An exciton in a dielectric quantum well

Both carriers lie in the midplane of a slab of width L = 4, with 3/2 times its surroundings' permittivity, so v = 1/r + 2Σ 0.2ⁿ/√(r² + 16n²) over n ≥ 1. In excitonic units the relative motion in the continuum plane has H = −½∇² + V, with V = −v. Enclose E, the second level with angular momentum m = 1.

Bounds are rounded outwards (lower ones down, upper ones up), and coefficients so as to lower each tangent and raise the parabola. Gaps and percentages come from the printed numbers.

On radial functions, with measure r dr, H = −½(d²/dr² + (1/r)d/dr) + 0.5/r² + V. Near 0, v ≈ 1/r + 0.1116, and far out v ≈ 1.5/r − 7.5/r³. Since V ≥ −1.5/r, the Coulomb level with one node, n = 5/2, gives E ≥ −1.5²/(2·2.5²) = −9/50. V is convex in 1/r, so it lies above its tangent at r = 5.2, −0.0298 − 1.214/r. Hence E ≥ −0.0298 − 1.214²/(2·2.5²) ≥ −0.1478. V is concave in r², so it lies below the parabola −0.1797 + 0.0004034r² that touches at r = 12. Its frequency is ω = √0.0008068, so E ≤ −0.1797 + 4ω ≤ −0.066.

Some values, each from the unrounded v:
r | r·v | V | tangent | parabola
0.2 | 1.02 | −5.11 | −6.10 | −0.180
0.8 | 1.09 | −1.36 | −1.55 | −0.179
2 | 1.20 | −0.601 | −0.637 | −0.178
4 | 1.32 | −0.331 | −0.333 | −0.173
6 | 1.39 | −0.232 | −0.232 | −0.165
8 | 1.42 | −0.178 | −0.182 | −0.154
10 | 1.45 | −0.145 | −0.151 | −0.139
20 | 1.48 | −0.0742 | −0.0905 | −0.0183
40 | 1.50 | −0.0374 | −0.0602 | 0.466

Temple's E ≥ ⟨H⟩ − variance/(ρ − ⟨H⟩) needs a floor ρ under all but two levels of m = 1. The tangent at r = 9, with n = 7/2, gives −0.0105 − 1.343²/(2·3.5²) ≥ −0.0842. That is used as ρ.

Lehmann's and Ritz's bounds from r (1 + (α − 2/3)r)exp(−αr), with a geometric sequence of α chosen afresh in each row. The moments (uncertified) are Ritz's, and the variance is that of the mixture with the highest Temple bound. Gaps are relative to the binding at the best upper bound.
functions | first α | ratio | ⟨r⟩ | ⟨v⟩ | variance | lower | upper | gap/binding | seconds, given the α
2 | 0.46 | 1.5 | 8.19 | 0.230 | 4.4e-5 | −0.13614 | −0.13526 | 0.0065 | 0.01
3 | 0.33 | 1.5 | 7.67 | 0.247 | 2.8e-6 | −0.135900 | −0.135853 | 3.5e-4 | 0.02
4 | 0.4 | 1.3 | 7.64 | 0.249 | 7.0e-8 | −0.1358708 | −0.1358694 | 1.0e-5 | 0.02
6 | 0.4 | 1.2 | 7.64 | 0.249 | 3.4e-9 | −0.135869724 | −0.135869660 | 4.7e-7 | 0.02

So −0.135869724 ≤ E ≤ −0.135869660. Half of the variance comes from r < 5.8 with two functions, and from r < 2.7 with 6. Relative to the binding energy, the earlier lower bounds fall short of the best upper one by 32% (Coulomb) and 8.8% (tangent).

Some low levels:
m, level | tangent | parabola | lower | upper
0, 1 | −2.116 | −0.608 | −2.11044 | −2.11043
1, 1 | −0.3213 | −0.2083 | −0.31416 | −0.31415
0, 2 | −0.3213 | −0.1094 | −0.30963 | −0.30962
2, 1 | −0.1478 | −0.1094 | −0.14324 | −0.14323
1, 2 | −0.1478 | −0.066 | −0.13587 | −0.13586
0, 3 | −0.1478 | −0.0436 | −0.13330 | −0.13329
So 2p lies at least 0.00452 below 2s, with which 1/r makes it degenerate. The first two s levels' upper bounds give binding energies in the ratio 6.8, against 9 for 1/r.